Klein–Gordon levels of a spinless particle in the Yukawa potential, from both sides

In the continuum in three dimensions (ħ = c = 1, unit mass), (E − V)²ψ = (1 − ∇²)ψ with V = −1.2e^(−0.02r)/r. The less singular solution is taken at r = 0. Bound the lowest positive E for ℓ = 1, ℓ = 2 and ℓ = 3. Errors are relative to the binding energy 1 − E.

Bounds are rounded outwards (lower ones down, upper ones up). Errors come from the printed numbers.

In each sector, and for any φ(r), completing a square gives 1 − ∇² ≥ M = 1 + φ′ + (2ℓ + 2)φ/r − φ². A solution needs (E − V)² ≥ M somewhere, and V ≤ 0, so E ≥ inf L with L = V + √M. From above, a trial energy E < 1 is at or above the level once ⟨(E − V)²⟩ ≥ 1 + ⟨p²⟩ in some state, so any reduced radial function u gives E ≤ ⟨V⟩ + √(1 + ⟨p²⟩ − ⟨V²⟩ + ⟨V⟩²). From a simple start, and with coefficients from convex optimization, each step adds the term that does best and can be rounded and proved in interval arithmetic, with near ties going to the shorter formula. A few of the others, picked by rank, are compared with it, using unrounded and uncertified optima. The tables give L at a few radii, the lower bound's error, and the time to round and prove it. Errors are measured from the middle of a validated node count's interval.

Take ℓ = 1. As V ≥ −1.2/r, N = ½ + √(2.25 − 1.44) ≈ 1.40000 gives E ≥ N/√(N² + 1.44) ≥ 0.759 (11%).
1. With φ = 0.64/r + 0.628, M = 1.5104/r² + 1.70816/r + 0.605616 and L ≥ 0.7778, tightest at r ≈ 1.4 and ∞.
2. Adding r/(10 + r) removes 85% of the error. That gain would be 96% as large with e^(−0.1r) and 52% with r/(100 + r²). With φ = 0.6/r + 0.655 − 0.032r/(10 + r), M = 1.44/r² + 1.834/r + 0.570975 − 0.1216/(10 + r) + 0.04192r/(10 + r) + 0.032r/(10 + r)² − 0.001024r²/(10 + r)² and L ≥ 0.78192, tightest at r ≈ 2.1.
3. Adding r e^(−0.1r) removes 97% of the error. That gain would be 99% as large with e^(−0.2r) and 53% with 1/√r. With φ = 0.6001/r + 0.65013 − 0.028r/(10 + r) + 0.002553r e^(−0.1r), φ′ + 4φ/r = 1.8003/r² + 2.60052/r − 0.056(25 + 2r)/(10 + r)² + 0.0002553(50 − r)e^(−0.1r) and L ≥ 0.782626, tightest at r ≈ 0.83 and 3.2.
A node count gives 0.78264716 < E < 0.78264717.
step | L(0.4) | L(1.2) | L(2.3) | L(4.1) | L(7) | error | time
1 | 0.8076 | 0.7781 | 0.7799 | 0.7849 | 0.7893 | 2.2% | 40 ms
2 | 0.78502 | 0.78247 | 0.78194 | 0.78302 | 0.78535 | 0.33% | 0.1 s
3 | 0.782662 | 0.782630 | 0.782631 | 0.782639 | 0.782928 | 0.0097% | 0.3 s
u = r² e^(−0.89r) has ⟨p²⟩ = 0.7921, ⟨V⟩ ≈ −0.510659 and ⟨V²⟩ ≈ 0.355686, so the root is about 1.302761 and E ≤ 0.7922 (4.4%). u = r^1.41 e^(−0.654r) has ⟨p²⟩ ≈ 0.90170040, ⟨V⟩ ≈ −0.53327982 and ⟨V²⟩ ≈ 0.45441010, so the root is about 1.31593224 and E ≤ 0.7826525 (0.0025%). The Schrödinger level, near 0.8430 with its rest mass, is too high by about 28%.

Take ℓ = 2. As V ≥ −1.2/r, N = ½ + √(6.25 − 1.44) ≈ 2.69317 gives E ≥ N/√(N² + 1.44) ≥ 0.9134 (35%).
1. With φ = 0.6/r + 0.36, M = 2.64/r² + 1.728/r + 0.8704 and L ≥ 0.9323, tightest at r ≈ 5.5.
2. Adding r e^(−0.1r) removes 92% of the error. That gain would be 99% as large with r/(100 + r²). With φ = 0.415/r + 0.353 + 0.01013r e^(−0.1r), M = 1.902775/r² + 1.82501/r + 0.875391 + 0.0625021e^(−0.1r) − 0.00816478r e^(−0.1r) − 0.0001026169r²e^(−0.2r) and L ≥ 0.93542, tightest at r ≈ 3.9 and 9.8.
3. Adding r e^(−0.5r) removes 70% of the error. That gain would be 79% as large with e^(−r). With φ = 0.347/r + 0.353 + 0.01135r e^(−0.1r) + 0.0199r e^(−0.5r), φ′ + 6φ/r = 1.735/r² + 2.118/r + 0.001135(70 − r)e^(−0.1r) + 0.00995(14 − r)e^(−0.5r) and L ≥ 0.935608, tightest at r ≈ 5.0 and 8.9.
A node count gives 0.935687990 < E < 0.935687991.
step | L(2) | L(4.6) | L(7.3) | L(11) | L(20) | error | time
1 | 0.9709 | 0.9329 | 0.9334 | 0.9368 | 0.9413 | 5.3% | 40 ms
2 | 0.94047 | 0.93549 | 0.93555 | 0.93547 | 0.93805 | 0.42% | 0.1 s
3 | 0.935667 | 0.935613 | 0.935617 | 0.935667 | 0.93807 | 0.12% | 0.2 s
u = r³ e^(−0.45r) has ⟨p²⟩ = 81/400 = 0.2025, ⟨V⟩ ≈ −0.157761 and ⟨V²⟩ ≈ 0.031282, so the root is about 1.093667 and E ≤ 0.93591 (0.35%). u = r^2.68 e^(−0.4r) has ⟨p²⟩ ≈ 0.201013282, ⟨V⟩ ≈ −0.156901294 and ⟨V²⟩ ≈ 0.031879085, so the root is about 1.092589682 and E ≤ 0.93568839 (0.00062%).

Take ℓ = 3. As V ≥ −1.2/r, N = ½ + √(12.25 − 1.44) ≈ 3.78786 gives E ≥ N/√(N² + 1.44) ≥ 0.9533 (81%).
1. With φ = 1/r + 0.235, M = 6/r² + 1.41/r + 0.944775 and L ≥ 0.9719, tightest at r ≈ 11 and ∞.
2. Adding r e^(−0.05r) removes 93% of the error. That gain would be 99.6% as large with r/(400 + r²). With φ = 0.53/r + 0.226 + 0.0064r e^(−0.05r), M = 3.4291/r² + 1.56844/r + 0.948924 + 0.050816e^(−0.05r) − 0.0032128r e^(−0.05r) − 0.00004096r²e^(−0.1r) and L ≥ 0.97405, tightest at r ≈ 8.9 and 20.
3. Adding e^(−0.5r) removes 77% of the error. That gain would be 99% as large with r/(50 + r). With φ = 0.536/r + 0.2258 + 0.006203r e^(−0.05r) − 0.202e^(−0.5r), φ′ + 8φ/r = 3.752/r² + 1.8064/r + 0.00031015(180 − r)e^(−0.05r) + 0.101(r − 16)e^(−0.5r)/r and L ≥ 0.974171, tightest at r ≈ 9.3, 18 and ∞.
A node count gives 0.974207273 < E < 0.974207275.
step | L(5) | L(9.5) | L(14) | L(20) | L(30) | error | time
1 | 0.9939 | 0.9724 | 0.9726 | 0.9748 | 0.9773 | 8.9% | 40 ms
2 | 0.97708 | 0.97406 | 0.97415 | 0.97406 | 0.97455 | 0.61% | 0.1 s
3 | 0.974225 | 0.974172 | 0.974189 | 0.974185 | 0.974757 | 0.14% | 0.2 s
u = r⁴ e^(−0.31r) has ⟨p²⟩ = 0.0961, ⟨V⟩ ≈ −0.0721401 and ⟨V²⟩ ≈ 0.0063810, so the root is about 1.0463858 and E ≤ 0.974246 (0.15%). u = r^3.7 e^(−0.285r) has ⟨p²⟩ ≈ 0.095014041, ⟨V⟩ ≈ −0.071613257 and ⟨V²⟩ ≈ 0.006400128, so the root is about 1.045821386 and E ≤ 0.97420813 (0.0033%).

Without the node counts, the best bounds above put the steps from one of these levels to the next between 0.15295 and 0.15307, and between 0.03848 and 0.03861.